Bounds from closed walks for the Falicov–Kimball model on the honeycomb lattice at n = 1

Spin-½ electrons move on an infinite two-dimensional lattice with sites A and B in each cell. Each cell's bonds, with the far end's cell offset in brackets, are A–B, B–A(1,0), B–A(0,1). Each site has three bonds.

  H = −Σ_bonds t↑ T↑_ij + Σ_sites U d_i,

with T↑_ij = c†_i↑ c_j↑ + h.c., n_i = n_i↑ + n_i↓ and d_i = n_i↑ n_i↓. Here t↑ = 1 and U = 4. There is n = 1 electron per site, with any magnetization, and e is the ground-state energy per site. What do closed walks prove about e and ⟨d⟩?

Bounds are rounded outwards (lower ones down, upper ones up), and a tiny safety margin can shift even round values. Gaps come from the printed bounds.

The Langer–Mattis bound. The lattice is bipartite, with A on one side and B on the other, so averaging over particle–hole conjugation makes every ⟨n_iσ⟩ = ½. Then b_iσ = (2n_i,−σ − 1)c_iσ has {b, b†} = 1 and ⟨{c, b†}⟩ = 0, so c and b obey Pauli's principle as two orbitals would. Since d = (c†b + b†c)/4 + n_σ/2, H is quadratic in them apart from U/4 per site, and a level ε of the spin-up hopping matrix gives the block [[ε, 1], [1, 0]] for spin up, which takes all of U. Filling the negative levels gives
  e ≥ 1 − avg √(0.25ε² + 1),
where avg is the mean over that matrix's spectrum. Freezing the down spins on either sublattice, with equal probability, puts the up spins in a staggered potential ±2, so
  e ≤ 1 − avg √(0.25ε² + 1). The two expressions agree, so this is the exact energy.

At wave vector k the levels solve ε² − 3 − 2 cos k₁ − 2 cos k₂ − 2 cos(k₁ − k₂) = 0. Let w count the walks of j steps to each site. Then Σw², averaged over the start, is M_2j = avg ε^2j.
  From A (and likewise B), by j:
    1: 1 on B(−1,0), B(0,−1), B. Σw² = 3.
    2: 3 on A; 1 on A(−1,0), A(−1,1), A(0,−1), A(0,1), A(1,−1), A(1,0). Σw² = 15.
    3: 5 on B(−1,0), B(0,−1), B; 2 on B(−1,−1), B(−1,1), B(1,−1); 1 on B(−2,0), B(−2,1), B(0,−2), B(0,1), B(1,−2), B(1,0). Σw² = 93.
    4: 15 on A; 8 on A(−1,0), A(−1,1), A(0,−1), A(0,1), A(1,−1), A(1,0); 2 on A(−2,1), A(−1,−1), A(−1,2), A(1,−2), A(1,1), A(2,−1); 1 on A(−2,0), A(−2,2), A(0,−2), A(0,2), A(2,−2), A(2,0). Σw² = 639.
    5: 31 on 3 sites; 18 on 3 sites; 11 on 6 sites; 3 on 6 sites; 2 on 3 sites; 1 on 6 sites. Σw² = 4653.
    6: 93 on A; 60 on 6 sites; 24 on 6 sites; 15 on 6 sites; 3 on 12 sites; 1 on 6 sites. Σw² = 35169.
So M_2 = 3, M_4 = 15, M_6 = 93, M_8 = 639, M_10 = 4653 and M_12 = 35169.

In x = ε², the square root has negative even derivatives and positive odd ones. So Gauss's quadrature overestimates its mean, and Radau's, with an extra node at x = 0, underestimates it.
  One Gauss node, at M_2: e ≥ 1 − √(0.25 × 3 + 1) ≥ −0.3229.
  One Radau node, at M_4/M_2 = 5 with weight M_2²/M_4 = 0.6: 1 − (0.4) × 1 − (0.6)√(0.25 × 5 + 1) gives e ≤ −0.3000.
More nodes are zeros of the orthogonal polynomials P_(j+1) = εP_j − a_j P_(j−1), with a_j = 3, 2, 3, 5/3, 44/15, 393/220. Each sum is of weight × square root, and its bound is certified from unrounded values.
  Gauss, to M_6: x² − 8x + 9 = 0 at 1.35425 and 6.64575; 0.68898 × 1.15696 + 0.31102 × 1.63139 ≈ 1.30452, so e ≥ −0.3046.
  Radau, to M_8: 3x² − 29x + 52 = 0 at 2.37818 and 7.28849; 0.19231 × 1.00000 + 0.58792 × 1.26275 + 0.21977 × 1.67992 ≈ 1.30390, so e ≤ −0.3039.
  Gauss, to M_10: 5x³ − 63x² + 204x − 132 = 0 at 0.85976, 3.93308 and 7.80715; 0.49109 × 1.10224 + 0.36018 × 1.40829 + 0.14873 × 1.71808 ≈ 1.30407, so e ≥ −0.3041.
  Radau, to M_12: 44x³ − 633x² + 2555x − 2524 = 0 at 1.46616, 4.84523 and 8.07498; 0.10381 × 1.00000 + 0.50615 × 1.16899 + 0.27609 × 1.48705 + 0.11395 × 1.73745 ≈ 1.30404, so e ≤ −0.3040.
Walks of 16, 24 or 32 steps give −0.30405 ≤ e ≤ −0.30404, in <0.1 s.

Anderson's bound instead spreads one cell of H − μN over equivalent terms of an operator h on the sites A01 B01 A02 B10 A11 B11, numbered from 1, and takes its lowest level over all particle numbers. Sites are named by position, so B10 is site B of cell (1,0). The best weights, at μ = 2, round to
  h = −2(T↑_12 + T↑_23 + T↑_45 + T↑_56)/4 − T↑_25 + 8(d_2 + d_5)/2 − 4(n_2 + n_5)/2.
With 0, 1, 2, … electrons the lowest levels are about 0.00, −3.16, −4.52, −4.646, −4.646, −4.646, −4.646, −4.646, −4.646, −4.646, −4.52, −3.16, 0.00. The proved minimum gives e ≥ [−4.64576 + 2 × 2]/2 = −0.32288.
Below, U varies, and the best bounds' gap is relative to |upper bound|.
U | Langer–Mattis | cluster | upper bound | gap
1 | −0.58583 | −0.65139 | −0.58579 | 0.0068%
2 | −0.45504 | −0.50001 | −0.45503 | last digit
4 | −0.30405 | −0.32288 | −0.30404 | last digit
8 | −0.17511 | −0.17945 | −0.17510 | last digit
16 | −0.09201 | −0.09268 | −0.09200 | last digit
The cluster is better in no row.

Thus, at U = 4, −0.30405 ≤ e ≤ −0.30404. The lower bound comes from walks of 32 steps, by a separate certificate that is not shown. Since e is concave in U with slope ⟨d⟩, the chord to U = 8 gives ⟨d⟩ ≥ (−0.17511 + 0.30404)/4 ≥ 0.032, and that to U = 2 gives ⟨d⟩ ≤ (−0.30404 + 0.45504)/2 ≤ 0.076. Uncertified, the exact formula's slope is 0.053, and a mean-field state with about the energy of the upper bound has 0.053.